Second-order bounds on the double occupancy of C2 in 3-aminophenol

3-Aminophenol, C₆H₇NO, is the planar ring C(OH)–CH–C(NH₂)–CH–CH–CH, numbered 1 to 6 in that order, with O7 on C1 and N8 on C3. The ring atoms lie on a circle in the yz plane, with z pointing from its centre to C1 and numbers increasing from +z towards +y, and outside bonds are radial (120° angles within substituents, O–H turned towards the next ring atom). It has C1–C2 = 1.41, C2–C3 = 1.41, C3–C4 = 1.41, C4–C5 = 1.39, C5–C6 = 1.40, C6–C1 = 1.40, C1–O7 = 1.35, C3–N8 = 1.38, O–H = 0.97, C–H = 1.09 and N–H = 1.01 Å. Ĥ is the Coulomb Hamiltonian of 10 π electrons (48 more are frozen) in 8 orbitals: π₁² π₂² π₃² π₄² π₅² of Hartree–Fock (RHF) in cc-pVDZ, and the 3 virtual π combinations closest to the STO-3G space. Its rounded integrals define a finite-basis problem, not the continuum one. Energies are in Eh, with totals counted from E(RHF) = −360.617 Eh. The Fock levels are π₁ −0.582 (61% on O7), π₂ −0.516 (38% on N8), π₃ −0.424 (32% on N8), π₄ −0.316 (42% on C2), π₅ −0.277 (32% on C6), π₆ 0.250 (36% on C5), π₇ 0.268 (34% on C3) and π₈ 0.478. Percentages are uncertified weights of orbitals on atoms and, below, of vectors in excitations i → a of the RHF determinant (only the largest are listed).

ψ is the lowest of 1176 ¹A′ states (in Cs), and A is the double occupancy of C2, n↑n↓ in its atomic π orbital. Operators are projected on these states. Atomic orbitals are the valence STO-3G functions, projected on the active orbitals and Löwdin-orthogonalized. Enclose ⟨A⟩ in ψ with a width quadratic in the error of the trial states φ: the normalized Møller–Plesset wavefunctions through a given order. A sharp floor under the second level may be used. Bounds are rounded outwards. Widths are taken from the printed bounds; other table entries, intermediate steps and diagnostics use unrounded values.

As exceptions, shares of the width and ratios quoted in the text come from the printed numbers. The bound s on the sine of φ's angle to ψ is rounded up.

On the ¹A′ states, verified factorizations give A₋ = 0 ≤ A ≤ A₊ = 1. The second ¹A′ level (49% π₅ → π₆), rounded down, is β = 0.177. A verified Cholesky factorization of Ĥ − β plus a rank-one term proves that only ψ lies below it (this step needs the whole matrix, and is not timed below). Let E and a be the means in φ, r = (Ĥ − E)φ, σ = ‖r‖ and f = (A − a)φ. By Temple and Eckart, the sine of φ's angle to ψ is at most s = σ/√(σ² + (β − E)²).

For x ⊥ φ, subtracting [Ĥ, |x⟩⟨φ| − |φ⟩⟨x|] from A leaves ⟨A⟩ unchanged since ψ is an eigenstate (the hypervirial theorem). In φ, the mean becomes a′ = a − 2⟨r, x⟩ and the spread ρ = ‖f − Kx‖, where K is Ĥ − E projected off φ. Splitting ψ along and across φ then puts ⟨A⟩ between a′ ∓ 2sρ + s²(A∓ − a′ ∓ 2σ‖x‖), and solving Kx ≈ f removes the term linear in s.

Order 6 has E = −0.0614 and σ = 0.005322, so s = 0.005322/√(0.005322² + 0.2384²) ≈ 0.0224. It has a = 0.284655, ‖f‖ = 0.4513 and ⟨r, f⟩ = 0.000512. On f, K has mean 0.55666 and root mean square 0.59278, so the best multiple is x = (0.55666/0.59278²) f = 1.58 f, with ρ = 0.4513×√(1 − (0.55666/0.59278)²) ≈ 0.155. With x minimizing ρ among m vectors f, Kf, …:
m | ms | ρ | ‖x‖ | a′ | 2sρ | lower | upper
0 | – | 0.451 | 0 | 0.284655 | 0.0201 | 0.264 | 0.306
1 | 7 | 0.155 | 0.715 | 0.283034 | 0.00692 | 0.275 | 0.291
2 | 25 | 0.0628 | 0.884 | 0.282692 | 0.00280 | 0.2797 | 0.2859
4 | 45 | 0.0135 | 0.944 | 0.282483 | 0.000603 | 0.2817 | 0.2835
8 | 68 | 0.00185 | 0.951 | 0.282464 | 8.26×10⁻⁵ | 0.28223 | 0.28291
16 | 100 | 5.79×10⁻⁵ | 0.951 | 0.282460 | 2.59×10⁻⁶ | 0.28231 | 0.28283

At m = 16 the bounds are 0.282460 − 2.59×10⁻⁶ − 0.000498×(0.282 + 0.010) and 0.282460 + 2.59×10⁻⁶ + 0.000498×(0.718 + 0.010). The two terms in ρ are then 1.0% of the width, against 96% at m = 0. The last x is 45% π₄ → π₆, 11% π₄ → π₈ and 6.5% π₅ → π₆, and its largest contributions to a′ − a are −0.00030 (π₄² → π₆²), −0.00024 (π₄ π₅ → π₆ π₇) and −0.00013 (RHF).

Diagonalization gives 0.282452, from which these errors are counted. Each row uses the first m within 15% of its best width (before clipping to A's range), and the last column divides its width by 0.0860, the distance from RHF's 0.3685 to the uncertified true 0.2825 (A₋ or A₊ marks a bound no better than that):
φ | dimension | σ | s | error of a | of the last a′ | width at m = 0 | m used | lower | upper | relative width
RHF | 1 | 0.223 | 0.784 | 0.086 | −0.0068 | 1.0 | 4 | A₋ | A₊ | 12
order 1 | 136 | 0.0930 | 0.382 | 0.054 | 0.00013 | 0.80 | 8 | 0.21 | 0.42 | 2.4
order 2 | 901 | 0.0512 | 0.214 | 0.031 | 0.00028 | 0.45 | 8 | 0.264 | 0.322 | 0.67
order 3 | 1176 | 0.0296 | 0.124 | 0.017 | 0.00016 | 0.25 | 8 | 0.276 | 0.296 | 0.23
order 4 | 1176 | 0.0170 | 0.0714 | 0.0091 | 7.2×10⁻⁵ | 0.15 | 8 | 0.2806 | 0.2867 | 0.071
order 6 | 1176 | 0.00532 | 0.0224 | 0.0022 | 8.3×10⁻⁶ | 0.042 | 16 | 0.28231 | 0.28283 | 0.0060
order 8 | 1176 | 0.00147 | 0.00618 | 0.00037 | 5.2×10⁻⁷ | 0.012 | 16 | 0.282441 | 0.282481 | 0.00047

From order 1 to order 8, s falls 62-fold, the plain width 67-fold and the corrected one 5200-fold. The RHF value, 0.3685161, is first excluded by order 2, and order 8 proves that correlation in this space lowers ⟨A⟩ by 0.086035 to 0.086076.